The second electron miniband of an InGaAs-based superlattice with eight layers in 34.8 nm

At zero in-plane momentum, an electron's envelope u(z) has H = −(d/dz) p (d/dz) + V, with p = (38.1/m) meV nm² for a relative mass m. These model layers repeat without end:

layer | material | d (nm) | V (meV) | m
1 | In0.52Al0.48As | 3 | 520 | 0.075
2 | In0.53Ga0.47As | 7 | 0 | 0.043
3 | In0.52Al0.48As | 0.8 | 520 | 0.075
4 | In0.53Ga0.47As | 7 | 0 | 0.043
5 | In0.52Al0.48As | 3 | 520 | 0.075
6 | In0.53Ga0.47As | 6 | 0 | 0.043
7 | In0.52Al0.48As | 2 | 520 | 0.075
8 | In0.53Ga0.47As | 6 | 0 | 0.043

Enclose miniband 2 for all Bloch vectors, in meV.

All bounds are rounded outwards (lower ones down, upper ones up). Widths, gaps and percentages come from the printed bounds.

A free (Neumann) cut lets u jump, so it can only lower the levels. A hard (Dirichlet) one forces u = 0, and can only raise them. Neither leaves any dependence on the Bloch vector. Cutting all eight interfaces leaves boxes with levels V + p(jπ/d)², from j = 0 if free and j = 1 if hard. Here p ≈ 508.0, 886.0, 508.0, 886.0, 508.0, 886.0, 508.0, 886.0 and pπ²/d² ≈ 557.1, 178.5, 7834, 178.5, 557.1, 242.9, 1253, 242.9. Rounded outwards, the free levels start 0, 0, 0 and the hard ones 179, 179, 243.

Cutting through the middles of layers 1, 3, 5 and 7 leaves four wells.

between layers | lowest free levels ≥ | lowest hard levels ≤
1 and 3 | 56.3, 269.2 | 103.6, 422.1
3 and 5 | 56.3, 269.2 | 103.6, 422.1
5 and 7 | 86.2 | 112.5
7 and 1 | 86.2 | 112.5

Sorted, these put miniband 2 in [56.3, 103.6] and miniband 3 above 86.2, which doesn't separate them.

Each level is certified by a count. A layer's solution with end values u and w gives ⟨H − E⟩ = a(u² + w²) − 2buw, where q = √(|E − V|/p), a = pq cot qd and b = pq/sin qd (hyperbolic if E < V). Adding these forms gives an exact Schur complement, a cyclic matrix in which neighbouring interfaces couple by −b (the last by +b if u is antiperiodic). So the levels below E number Σ ⌊qd/π⌋, over layers with E > V, plus that matrix's negative pivots (Wittrick–Williams).

By Floquet theory the bottom of miniband 2 is the second antiperiodic level. At E = 88.4, with p and q unrounded in the later columns:

layer | E − V | q | qd | a | b
1 | −431.6 | 0.9217 | 2.765 | 471.97 | 59.20
2 | 88.4 | 0.3159 | 2.211 | −208.48 | 348.98
3 | −431.6 | 0.9217 | 0.737 | 746.13 | 580.91
4 | 88.4 | 0.3159 | 2.211 | −208.48 | 348.98
5 | −431.6 | 0.9217 | 2.765 | 471.97 | 59.20
6 | 88.4 | 0.3159 | 1.895 | −94.11 | 295.27
7 | −431.6 | 0.9217 | 1.843 | 492.30 | 152.02
8 | 88.4 | 0.3159 | 1.895 | −94.11 | 295.27

From the interface before layer 1, the diagonal is 377.86, 263.49, 537.65, 537.65, 263.49, 377.86, 398.19, 398.19 and the corner entry 295.27. These rounded entries have pivots 378, 254, 58.6, −5223, 287, 366, 160, 1.4, of the same signs as the exact ones, so the count is 0 + 1 = 1 and the bottom is above 88.4.

The top of miniband 2 is the second periodic level. At E = 89.7:

layer | E − V | q | qd | a | b
1 | −430.3 | 0.9204 | 2.761 | 471.29 | 59.36
2 | 89.7 | 0.3182 | 2.227 | −217.19 | 355.88
3 | −430.3 | 0.9204 | 0.736 | 745.80 | 581.06
4 | 89.7 | 0.3182 | 2.227 | −217.19 | 355.88
5 | −430.3 | 0.9204 | 2.761 | 471.29 | 59.36
6 | 89.7 | 0.3182 | 1.909 | −99.17 | 298.85
7 | −430.3 | 0.9204 | 1.841 | 491.70 | 152.24
8 | 89.7 | 0.3182 | 1.909 | −99.17 | 298.85

From the interface before layer 1, the diagonal is 372.12, 254.10, 528.61, 528.61, 254.10, 372.12, 392.53, 392.53 and the corner entry −298.85. These rounded entries have pivots 372, 245, 10.9, −30478, 258, 358, 143, −1.1, of the same signs as the exact ones, so the count is 0 + 2 = 2 and the top is below 89.7.

Bisecting on the same count gives the levels for each choice of cut:

cut at | bottom ≥ | top ≤ | excess over the last row's width | time
every interface | 0 | 179 | 1.5×10⁴% | –
every barrier | 56.3 | 103.6 | 3809% | 0.4 s
middle of layer 1 only | 87.51 | 90.68 | 162% | 94 ms on average
middle of layer 2 only | 79.3 | 89.8 | 768% | –
middle of layer 3 only | 57.9 | 98.2 | 3231% | –
middle of layer 4 only | 79.3 | 89.8 | 768% | –
middle of layer 5 only | 87.51 | 90.68 | 162% | –
middle of layer 6 only | 85.7 | 96.3 | 776% | –
middle of layer 7 only | 88.45 | 98.17 | 703% | –
middle of layer 8 only | 85.7 | 96.3 | 776% | –
no cut | 88.45 | 89.66 | – | 0.1 s

With no cut, the bottom is also at most 88.46 and the top at least 89.65, so the width lies in [1.19, 1.21]. Miniband 1 ends in [57.99, 58.00], so the gap below lies in [30.45, 30.47]. Miniband 3 starts in [98.16, 98.17], so the gap above lies in [8.50, 8.52].